Temple and Schur bounds for Fe₄ as a sulfide-bridged chain

All 4 sites are Fe²⁺ (s = 2). H = Σ J Sᵢ·Sⱼ over 3 bonds (model values, cm⁻¹):
J = 90 on 2–3
J = 55 on 3–4
J = 40 on 1–2
Bound E(S), the lowest energy of total spin S, and find the ground state's spin.

Bounds are rounded outwards (lower ones down, upper ones up), and the squared elements w and the terms of Schur's sum are rounded up. Errors and differences come from the printed numbers.

With S(…) summing spins, H is H₀ = 55 S(2,4)·S₃ plus V = 40 S₁·S₂ + 35 S₂·S₃. If S(2,4) and S(2,3,4) have spins a and b, H₀ has Kambe's levels ε = −27.5 a(a+1) + 27.5 b(b+1) − 165. Piece by piece,
  35 S₂·S(1,3) ≥ −35×2×(4 + 1) = −350
  5 S₁·S₂ ≥ −5×2×(2 + 1) = −30
Pairs in several pieces get their full J: 35 + 5 = 40 on 1–2. So V ≥ −350 − 30 = −380.

By Weyl, a sector's nth level is at least its nth ε − 380; ρ is this bound for n = 2. Its first Kambe state has ⟨H⟩ = η ≥ E, where each bond of V adds J × projection factors × the dot product of the groups it joins. V's squared elements w to other states follow from 6j symbols, and only nonzero ones are listed. Temple gives E ≥ η − Σw/(ρ − η) if η < ρ. The Schur complement gives E ≥ L if L < ρ and Σ w/(ε − 380 − L) ≤ η − L.

S = 0, 5 multiplets: (a, b) = (4, 2) at ε = −550, (3, 2) at −330, (2, 2) at −165, (1, 2) at −55, …
  η = −550 + 40×(5/6)×(−6) + 35×(1/2)×(−10) = −925, and ρ = −710.
  To (3, 2) at −330: w = (40 − 35)²×9/7 < 32.143
  Temple: E ≥ −925 − 32.143/215 ≥ −925.1496.
  Schur: L = −925.1494 works, as 32.143/215.1494 ≤ 0.149399 ≤ 0.1494.

S = 1, 12 multiplets: (a, b) = (4, 2) at ε = −550, (3, 1) at −440, (4, 3) at −385, (3, 2) at −330, …
  η = −550 + 40×(5/6)×(−5) + 35×(1/2)×(−10) = −2675/3, between −891.6666667 and −891.6666666, and ρ = −820.
  To (3, 1) at −440: w = 40²×81/70 < 1851.43
  To (4, 3) at −385: w = 40²×5/9 < 888.889
  To (3, 2) at −330: w = (5×40 − 6×35)²×1/28 < 3.57143
  To (3, 3) at −165: w = 40²×1/105 < 15.2381
  Temple: E ≥ −891.6666667 − 2759.12853/71.6666666 ≥ −930.1662, worse than Weyl's −930.
  Schur: L = −916.7248 works, as 1851.43/96.7248 + 888.889/151.7248 + 3.57143/206.7248 + 15.2381/371.7248 ≤ 19.1412131 + 5.8585611 + 0.0172763 + 0.040993 = 25.0580435 ≤ 25.0581333.

S = 2, 16 multiplets: (a, b) = (4, 2) at ε = −550, (3, 1) at −440, (4, 3) at −385, (2, 0) at −330, …
  η = −550 + 40×(5/6)×(−3) + 35×(1/2)×(−10) = −825, and ρ = −820.
  To (3, 1) at −440: w = 40²×27/10 = 4320
  To (4, 3) at −385: w = 40²×10/7 < 2285.72
  To (3, 2) at −330: w = (40 − 2×35)²×9/28 < 289.286
  To (3, 3) at −165: w = 40²×6/245 < 39.1837
  Temple: E ≥ −825 − 6934.1897/5 ≥ −2211.8380, worse than Weyl's −930.
  Schur: L = −898.6628 works, as 4320/78.6628 + 2285.72/133.6628 + 289.286/188.6628 + 39.1837/353.6628 ≤ 54.9179536 + 17.1006444 + 1.5333495 + 0.110794 = 73.6627415 ≤ 73.6628.

S = 3, 17 multiplets: (a, b) = (4, 2) at ε = −550, (3, 1) at −440, (4, 3) at −385, (3, 2) at −330, …
  η = −550 + 0 + 35×(1/2)×(−10) = −725, and ρ = −820.
  To (3, 1) at −440: w = 40²×108/35 < 4937.143
  To (4, 3) at −385: w = 40²×15/7 < 3428.572
  To (3, 2) at −330: w = 35²×9/7 = 1575
  To (3, 3) at −165: w = 40²×9/245 < 58.77552
  Temple fails, as η ≥ ρ.
  Schur: L = −868.9454 works, as 4937.143/48.9454 + 3428.572/103.9454 + 1575/158.9454 + 58.77552/323.9454 ≤ 100.87041888 + 32.98435525 + 9.90906312 + 0.18143651 = 143.94527376 ≤ 143.9454.

Diagonalization certifies −925.086890 ≤ E(0) ≤ −925.086889. Errors from that upper end, relative to η − E ≈ −925 + 925.086889 = 0.086889, with Schur and Ritz keeping the lowest Kambe states exactly:
  Weyl: ≥ −930 (5654%)
  Temple: ≥ −925.1496 (72%)
  1 state: ≥ −925.1494 (72%), ≤ −925 (100%)
  2 states: ≥ −925.086916 (0.031%), ≤ −925.086852 (0.043%)
Second-order perturbation theory, −925 − 32.143/220 ≈ −925.1461, is too low by 68% of η − E.

For other spins Weyl gives E(4) ≥ −930 from (4, 2), E(5) ≥ −765 from (4, 3), E(6) ≥ −545 from (4, 4), and no less for the rest. Schur improves that to E(4) ≥ −788.6016. So S = 0 is lowest, by between −916.7248 + 925.086889 = 8.362089 and −891.6666666 + 925.08689 = 33.4202234 cm⁻¹.